Two-sided bounds on the π ionization energies of umbelliferone

Umbelliferone, C₉H₆O₃, has the SMILES O=c1ccc2ccc(O)cc2o1, whose order numbers its heavy atoms. It is held planar, with these (y, z) in Å: O1 (1.40, −3.69), C2 (0.70, −2.70), C3 (−0.76, −2.68), C4 (−1.45, −1.51), C5 (−0.76, −0.25), C6 (−1.40, 1.01), C7 (−0.67, 2.18), C8 (0.74, 2.13), O9 (1.40, 3.31), C10 (1.40, 0.90), C11 (0.65, −0.28), O12 (1.33, −1.45), H on O9 (2.36, 3.15). The other hydrogens lie on the outer bisectors, with C–H = 1.09 Å. Ĥ is the Coulomb Hamiltonian of 8 of its 14 valence π electrons (76 electrons in all are frozen) in 8 orbitals: π₄² π₅² π₆² π₇² of Hartree–Fock (RHF) in 6-31G, and the lowest 4 of the 5 virtual π combinations closest to the STO-3G space. Its rounded integrals define a finite-basis problem, not the continuum one. Energies are in eV, with totals counted from E(RHF) = −568.656 Eh. The Fock levels are π₄ −13.64 (25% on O12), π₅ −11.56 (23% on C4), π₆ −9.79 (35% on C10), π₇ −8.60 (22% on C5), π₈ 3.26 (25% on C4), π₉ 5.30 (32% on C11), π₁₀ 6.11 (18% on C2) and π₁₁ 9.12 (23% on C3). Percentages are uncertified weights of orbitals on atoms and, below, of vectors in excitations i → a of the RHF determinant (only the largest are listed).

ψ is the lowest of 1764 ¹A′ states (in Cs). Bound the vertical ionization energies I₁ ≤ I₂ ≤ …, counted within each symmetry, to ²A″ states of C₉H₆O₃⁺ in the same orbitals, with trial spaces of up to n + 1 holes and n particles (1h, 2h1p, …) and sharp floors under higher levels. Bounds are rounded outwards. Widths are taken from the printed bounds; other table entries, intermediate steps and diagnostics use unrounded values.

As exceptions, the intervals for I + ε and comparisons between bounds come from the printed numbers. In the tables, the Ritz value θ₁ is an upper bound, and so is rounded up.

A converged Temple bound fixes ψ's energy at −1.6308. Counted from there, Ritz values θ_j are upper bounds on I_j. Let W be the Gram matrix of their residuals, with W₁₁ = σ₁². Let β_m be level m + 1, rounded down after an untimed diagonalization and proved by a Cholesky factorization, so that I_(m+1) ≥ β_m. If θ_m < β_m, the eigenvalues of the m×m matrix θ_j δ_jk − W_jk/√((β_m − θ_j)(β_m − θ_k)) are lower bounds on I₁ to I_m (Lehmann; Temple for m = 1).

²A″ has 2352 states, beginning with 91% π₇ hole, 89% π₆ hole, 80% π₅ hole and 76% π₄ hole, and β₁ = 9.65, β₂ = 10.99 and β₃ = 12.88. The bare π₇ hole has θ = 8.597 + 1.631, and 22% of its variance is from 2h1p terms; its largest part is 8.1% π₅ π₇ → π₈. At 3h2p, θ₁ = 8.684, θ₂ = 9.744, W₁₁ = 2.697, W₂₂ = 3.013 and |W₁₂| = 0.03853. Temple gives I₁ ≥ 8.684 − 2.697/(9.65 − 8.684) ≈ 5.89. For m = 2 the diagonal is 8.684 − 2.697/2.306 = 7.51 and 9.744 − 3.013/1.246 = 7.33, and the coupling 0.03853/√(2.306×1.246) = 0.0227, so I₁ ≥ 7.32 and I₂ ≥ 7.51.
space | size | ms | θ₁ | σ₁ | I₁ ≥ (m = 1) | I₁ ≥ (m = 2) | I₁ ≥ (m = 3) | I₂ without β₁ | I₃ without β₂
1h | 4 | 10 | 10.23 | 5.50 | – | – | – | ≤ 11.43 | ≤ 13.20
2h1p | 68 | 7 | 9.70 | 4.79 | – | −123 | −19.02 | [−0.55, 10.82] | [2.54, 12.15]
3h2p | 412 | 14 | 8.69 | 1.64 | 5.89 | 7.32 | 8.04 | [8.68, 9.75] | [8.82, 11.15]
4h3p | 1176 | 170 | 8.64 | 1.09 | 7.47 | 8.13 | 8.35 | [9.27, 9.69] | [10.32, 11.04]
5h4p | 1940 | 1100 | 8.6073 | 0.204 | 8.5675 | 8.5898 | 8.5975 | [9.641, 9.658] | [10.964, 11.001]
6h5p | 2284 | 1700 | 8.6067 | 0.0926 | 8.5984 | 8.6030 | 8.6046 | [9.6529, 9.6564] | [10.9920, 10.9992]
At 3h2p, m = 3 is 4.3 times as tight as Temple.

The best bounds, including those from β, compare with Koopmans' theorem (ε is the Fock level, as rounded) as follows, for the distinct tabulated levels enclosed to within 2 eV:
state | largest part | I | width/I | Koopmans' −ε | I + ε
1 ²A″ | 91% π₇ hole | [8.6046, 8.6067] | 0.024% | 8.60 | [0.0046, 0.0067]
2 ²A″ | 89% π₆ hole | [9.6529, 9.6564] | 0.036% | 9.79 | [−0.1371, −0.1336]
3 ²A″ | 80% π₅ hole | [10.9920, 10.9992] | 0.065% | 11.56 | [−0.5680, −0.5608]